SU(3) electrons at fillings 1/5, 9/10 and 3/2 of the lowest Landau level, with Yukawa repulsion

Electrons with three degenerate flavours on the infinite plane are confined to the lowest Landau level, with ν particles per flux quantum. Lengths are in magnetic lengths ℓ, and energies in e²/ℓ. The pair potential is v(r) = exp(−0.15r)/r, with transform v̂(k) = 2π/√(k² + 0.0225). We bound ε, the least interaction energy per particle less the uniform mean field, over all flavour states, in this projected model.

Bounds are rounded outwards: lower ones and their terms down, and upper ones (the trial states' energies) up. Gaps and percentages come from the printed numbers.

The guiding centres Rⱼ have a structure factor s = ⟨|Σⱼ exp(ik·Rⱼ)|²⟩/N ≥ 0, averaged over angles and without the mean density's peak. Write x = k² and [f] = ∫s f exp(−x/2) dx. A particle has on average aₘ = 2ν − 2(−1)ᵐ + [Lₘ] ≥ 0 partners of relative angular momentum m, with Laguerre's Lₘ(x). Swapping a pair's flavours gives −(−1)ᵐ, so the SU(3) generators' structure factor, also nonnegative, has moments [Lₘ]′ = 16/3 − (4/3)aₘ for even m and −16/3 + (2/3)aₘ for odd m. With U = v̂/(4π), ε = ε₀ + [U]/2, where ε₀ = −½∫U exp(−x/2) dx = −0.55819, rounded down. Since s ≥ 0, any W ≤ U has [W] ≤ [U], and any Y ≥ 0 has [Y] ≥ 0. A certificate is a W whose moment the constraints bound from below. Interval arithmetic proves each inequality for all x > 0.

ν = 1/5.
W = (1223/3000)L₀ + 0.063L₁ = 353/750 − 0.063x ≤ U
Y = 0.001L₀ ≥ 0

x | 0.5 | 1 | 2.5 | 4 | 7 | 10 | 15
U | 0.6917 | 0.4945 | 0.3148 | 0.2493 | 0.1887 | 0.1579 | 0.1290
W | 0.4392 | 0.4077 | 0.3132 | 0.2187 | 0.0297 | −0.1593 | −0.4743
Y | 0.0010 | 0.0010 | 0.0010 | 0.0010 | 0.0010 | 0.0010 | 0.0010

So [W] − [Y]′ = 0.684 − (353/375)ν + 0.409a₀ + 0.063a₁, and ε ≥ −0.55819 + 0.24786 = −0.31033.

ν = 9/10.
W = 0.185L₀ + 0.001L₃ = 0.186 − 0.003x + 0.003x²/2 − 0.001x³/6 ≤ U

x | 0.5 | 1 | 2 | 2.9 | 4 | 8.5 | 15
U | 0.6917 | 0.4945 | 0.3516 | 0.2925 | 0.2493 | 0.1713 | 0.1290
W | 0.1849 | 0.1843 | 0.1847 | 0.1859 | 0.1873 | 0.1665 | −0.0840

So [W] = 0.368 − 0.372ν + 0.185a₀ + 0.001a₃, and ε ≥ −0.55819 + 0.01660 = −0.54159.

ν = 3/2. No short certificate was found that gains much.

Upper bounds come from Hartree–Fock states with full flavours and one partly filled. Uniform occupation f of a flavour gives its particles fε₀. One crystal that converged poorly, and one with nearly the same aₘ as another, are left out.

State | ν = 1/5 | ν = 9/10 | ν = 3/2
uniform occupation | −0.1116 | −0.5023 | −0.465
stripes | −0.2244 (period 5) | −0.5125 (period 6.6) | −0.494 (period 4.1)
triangular Wigner crystal | −0.2568 | −0.5155 (of holes) | −0.497
triangular crystal of 2-particle bubbles | – | – | −0.495

Optimized lower bounds follow, first from the pair constraints up to a given m, and last with one group of them left out.

Constraints | ν = 1/5 | ν = 9/10 | ν = 3/2 | Time
s ≥ 0 alone | −0.5582 | −0.5582 | −0.559 | –
m ≤ 1 | −0.3064 | −0.5471 | −0.559 | 0.03 s
m ≤ 3 | −0.2783 | −0.5411 | −0.559 | 0.04 s
m ≤ 5 | −0.2719 | −0.5410 | −0.559 | 0.06 s
m ≤ 7 | −0.2708 | −0.5409 | −0.559 | 0.07 s
m ≤ 11 | −0.2707 | −0.5409 | −0.559 | 0.1 s
m ≤ 15 | −0.2707 | −0.5409 | −0.559 | 0.2 s
m ≤ 19 | −0.2705 | −0.5409 | −0.559 | 0.2 s
m ≤ 18 without aₘ ≥ 0 | −0.5582 | −0.5582 | −0.559 | –
m ≤ 19 without the flavour channel | −0.2705 | −0.5409 | −0.559 | –

With gaps relative to the best trial energy:
At ν = 1/5, −0.2705 ≤ ε ≤ −0.2568 (5.3%); at maximal polarization, the pair constraints of the one partly filled flavour give ε ≥ −0.2704.
At ν = 9/10, −0.5409 ≤ ε ≤ −0.5155 (4.9%); at maximal polarization, the pair constraints of the one partly filled flavour give ε ≥ −0.5161.
At ν = 3/2, −0.559 ≤ ε ≤ −0.497 (12%); at maximal polarization, the pair constraints of the one partly filled flavour give ε ≥ −0.516.

The first amplitudes at the relaxations' optima are uncertified, and 0 means under 0.0005. They're left out for ν = 3/2.

m | 0 | 1 | 2 | 3 | 4 | 5 | 6 | 7
pseudopotential Vₘ | 0.754 | 0.319 | 0.214 | 0.163 | 0.132 | 0.111 | 0.0954 | 0.0837
ν = 1/5: aₘ with pair constraints | 0 | 0 | 0 | 0 | 0 | 0 | 0 | 0
in the best trial state | 0 | 0.01 | 0 | 0.17 | 0 | 0.71 | 0 | 1.38
ν = 9/10: aₘ with pair constraints | 0 | 2.34 | 3.65 | 0 | 0 | 2.91 | 5.15 | 1.24
in the best trial state | 0 | 3.56 | 0 | 3.56 | 0 | 3.56 | 0 | 3.56